A one-dimensional cluster A₂B₂C with contact forces

The real line holds two bosons A of mass 3, two bosons B of mass 4 and one particle C of mass 9. H = Σpᵢ²/2mᵢ + Σgᵢⱼδ(xᵢ − xⱼ) over ten pairs (ħ = 1), where g(AA) = −1, g(AB) = −2, g(AC) = −1, g(BB) = 1 and g(BC) = 0. Is A₂B₂C stable, and where is the bottom E of its spectrum?

Decimal bounds, including those on the margin of stability, are rounded outwards (lower ones down, upper ones up). Percentages come from the printed bounds.

A pair of reduced mass μ has the cusp exp(−κ|x|), with κ = −μg: κ(AA) = 1 × 3/2 = 3/2, κ(AB) = 2 × 12/7 = 24/7, κ(AC) = 1 × 9/4 = 9/4, κ(BB) = −1 × 2 = −2 and κ(BC) = 0 × 36/13 = 0. So A₂ is bound at −½ × 3/2 × 1 = −3/4, AB is bound at −½ × 24/7 × 2 = −24/7 and AC is bound at −½ × 9/4 × 1 = −9/8.

Hall–Post: the internal kinetic energy is the sum of the pairs' relative ones with weights (mᵢ + mⱼ)/23, and each weight divides that pair's energy. Dropping the BB repulsion leaves E ≥ −(3/4)/(6/23) − 4 × (24/7)/(7/23) − 2 × (9/8)/(12/23) = −40963/784 ≥ −52.2488.

Barta: E is at least the least Hψ/ψ of any positive ψ. The product ψ of the ten cusps cancels every δ, and decays in each gap at the rate a = Σκ of the pairs spanning it. With vᵢ = −∂ᵢ ln ψ/mᵢ, the 16 orderings up to reflection have
ordering | a | v | Hψ/ψ = −Σ½mv² | probability, rounded to sum to 1
AABBC | 297/28, 255/14, 131/14, 9/2 | −99/28, −71/28, 31/14, 17/14, 1/2 | −4735/112 | 0.0307
AABCB | 297/28, 255/14, 131/14, 34/7 | −99/28, −71/28, 31/14, 1/2, 17/14 | −4735/112 | 0.0284
AACBB | 297/28, 255/14, 96/7, 34/7 | −99/28, −71/28, 1/2, 31/14, 17/14 | −4735/112 | 0.0194
ABABC | 297/28, 241/28, 131/14, 9/2 | −99/28, 1/2, −1/4, 17/14, 1/2 | −2623/112 | 0.0649
ABACB | 297/28, 241/28, 131/14, 34/7 | −99/28, 1/2, −1/4, 1/2, 17/14 | −2623/112 | 0.0601
ABBAC | 297/28, 241/28, 297/28, 9/2 | −99/28, 1/2, −1/2, 57/28, 1/2 | −21241/784 | 0.0573
ABBCA | 297/28, 241/28, 297/28, 297/28 | −99/28, 1/2, −1/2, 0, 99/28 | −30187/784 | 0.0243
ABCAB | 297/28, 241/28, 241/28, 34/7 | −99/28, 1/2, 0, 5/4, 17/14 | −2749/112 | 0.0654
ABCBA | 297/28, 241/28, 241/28, 297/28 | −99/28, 1/2, 0, −1/2, 99/28 | −30187/784 | 0.0150
ACABB | 297/28, 297/28, 96/7, 34/7 | −99/28, 0, −29/28, 31/14, 17/14 | −3709/112 | 0.0333
ACBAB | 297/28, 297/28, 241/28, 34/7 | −99/28, 0, 1/2, 5/4, 17/14 | −2749/112 | 0.0531
BAABC | 34/7, 241/28, 131/14, 9/2 | −17/14, −5/4, −1/4, 17/14, 1/2 | −7417/784 | 0.1418
BAACB | 34/7, 241/28, 131/14, 34/7 | −17/14, −5/4, −1/4, 1/2, 17/14 | −7417/784 | 0.1313
BABAC | 34/7, 241/28, 297/28, 9/2 | −17/14, −5/4, −1/2, 57/28, 1/2 | −1471/112 | 0.1251
BACAB | 34/7, 241/28, 241/28, 34/7 | −17/14, −5/4, 0, 5/4, 17/14 | −8299/784 | 0.0714
BBAAC | 34/7, 96/7, 297/28, 9/2 | −17/14, −31/14, 29/28, 57/28, 1/2 | −2431/112 | 0.0785
The least value, in AABBC, AABCB and AACBB, proves E ≥ −4735/112 ≥ −42.2768. The probabilities go as 1/Πa, halved for ABCBA and BACAB with no separate mirror image, and averaging with their unrounded values gives E ≤ −20.0084.

The v need not be a gradient. Squaring ∂ᵢ + mᵢvᵢ proves E ≥ −max Σ½mv² whenever the separation speeds of two neighbours, before and after their exchange, add up to at least −2g: 2 for AA, 4 for AB, 2 for AC, −2 for BB and 0 for BC. The optimum rounds to this, with v reversed and negated in mirror images.
ordering | v | Σ½mv²
AABBC | −2.71, −1.71, 1.74, 0.74, 0.38 | 23.2025
AABCB | −2.75, −1.75, 1.6, 0.44, 0.8 | 23.2087
AACBB | −2.75, −1.75, 0.48, 1.64, 0.64 | 23.1727
ABABC | −3.29, −0.56, −0.01, 1.46, 0.69 | 23.26915
ABACB | −3.25, −0.63, 0.02, 0.71, 1.48 | 23.2874
ABBAC | −3.08, 0.06, −0.94, 1.59, 0.88 | 23.28095
ABBCA | −2.77, 0.56, −0.44, −0.03, 2.68 | 23.3014
ABCAB | −2.99, −0.12, −0.19, 1.12, 1.97 | 23.2448
ABCBA | −2.74, 0.41, 0, −0.41, 2.74 | 23.1952
ACABB | −2.79, −0.29, −0.52, 2.07, 1.07 | 23.3198
ACBAB | −2.95, −0.22, −0.15, 1.26, 1.93 | 23.14775
BAABC | −2.46, −1.19, −0.19, 1.74, 0.79 | 23.14515
BAACB | −2.52, −1.14, −0.14, 0.77, 1.72 | 23.26445
BABAC | −2.29, −1.43, −0.3, 1.77, 1.04 | 23.3021
BACAB | −2.22, −1.09, 0, 1.09, 2.22 | 23.2779
BBAAC | −1.37, −2.37, 0.5, 1.5, 1 | 23.2376
In ABCAB, for instance, AB has 2.87 + 1.13 = 4 with BACAB, BC has −0.07 + 0.07 = 0 with ACBAB, CA has 1.31 + 0.69 = 2 with ABACB and AB has 0.85 + 3.15 = 4 with ABCBA. Hence E ≥ −23.3198.

For an upper bound, let the rate in a gap depend freely on the two groups that it separates: a = 9.4 for A–AB₂C, 7 for B–A₂BC, 6.6 for C–A₂B₂, 16.1 for A₂–B₂C, 10.4 for AB–ABC, 11.8 for AC–AB₂, 14.3 for B₂–A₂C and 11.3 for BC–A₂B.
ordering | probability, rounded to sum to 1 | v | Σ½mv² | contacts Σga
AABBC | 0.0468 | −47/15, −67/30, 1.2, 1.175, 11/15 | 30.27 | −9.4 − 32.2 + 11.3 = −30.3
AABCB | 0.0442 | −47/15, −67/30, 1.2, 43/90, 1.75 | 32.24 | −9.4 − 32.2 = −41.6
AACBB | 0.0349 | −47/15, −67/30, 0.2, 1.825, 1.75 | 35.17 | −9.4 − 16.1 + 7 = −18.5
ABABC | 0.0725 | −47/15, −0.25, −0.3, 1.175, 11/15 | 20.17 | −18.8 − 20.8 − 22.6 = −62.2
ABACB | 0.0684 | −47/15, −0.25, −0.3, 43/90, 1.75 | 22.14 | −18.8 − 20.8 − 11.3 = −50.9
ABBAC | 0.0694 | −47/15, −0.25, −0.35, 26/15, 11/15 | 22.02 | −18.8 + 10.4 − 23.6 − 6.6 = −38.6
ABBCA | 0.0487 | −47/15, −0.25, −0.35, 4/15, 47/15 | 30.14 | −18.8 + 10.4 − 9.4 = −17.8
ABCAB | 0.0743 | −47/15, −0.25, 0, 17/15, 1.75 | 22.90 | −18.8 − 10.4 − 14 = −43.2
ABCBA | 0.0276 | −47/15, −0.25, 0, 0.25, 47/15 | 29.70 | −18.8 − 18.8 = −37.6
ACABB | 0.0476 | −47/15, −4/15, −5/6, 1.825, 1.75 | 28.87 | −9.4 − 11.8 − 28.6 + 7 = −42.8
ACBAB | 0.0655 | −47/15, −4/15, 0.35, 17/15, 1.75 | 23.34 | −9.4 − 20.8 − 14 = −44.2
BAABC | 0.0974 | −1.75, −17/15, −0.3, 1.175, 11/15 | 13.37 | −14 − 10.4 − 22.6 = −47
BAACB | 0.0918 | −1.75, −17/15, −0.3, 43/90, 1.75 | 15.34 | −14 − 10.4 − 11.3 = −35.7
BABAC | 0.0932 | −1.75, −17/15, −0.35, 26/15, 11/15 | 15.22 | −14 − 20.8 − 23.6 − 6.6 = −65
BACAB | 0.0499 | −1.75, −17/15, 0, 17/15, 1.75 | 16.10 | −14 − 10.4 − 10.4 − 14 = −48.8
BBAAC | 0.0678 | −1.75, −1.825, 5/6, 26/15, 11/15 | 20.75 | 7 − 28.6 − 11.8 − 6.6 = −40
The unrounded entries give E ≤ −21.8698, and sums of 3, 8 and 24 such functions, with identical particles told apart and then symmetrized, give −22.0076, −22.2097 and −22.3225 (3.9 s).

Against E ≤ −22.3225, relative gaps are 134% for Hall–Post, 89% for Barta and 4.1% for the unrounded v, whose bound is −23.2422 (90 ms). Dropping the BB repulsion lowers that to −25.934. Uncertified, the optimum's multipliers (and the trial state) give probability 0.065 (0.086) to BABAC, 0.068 (0.084) to BAABC and 0.070 (0.083) to BAACB, the trial state's three likeliest orderings, while ⟨δ⟩ is 4.12 (4.02) for AA, 4.50 (4.40) for AB, 4.21 (3.98) for AC, 2.09 (2.59) for BB and 2.84 (3.17) for BC.

The same bound on the fragments gives thresholds of at least −17.9766 for C + A₂B₂, at least −14.1611 for B + A₂BC, at least −9.5816 for BC + A₂B, at least −8.4794 for AB + ABC, at least −8.2204 for A + AB₂C, at least −7.5587 for AC + AB₂, at least −4.0046 for B₂ + A₂C and −3/4 for A₂ + B₂C. So A₂B₂C is stable, by at least 4.3459, or about 19% of |E|.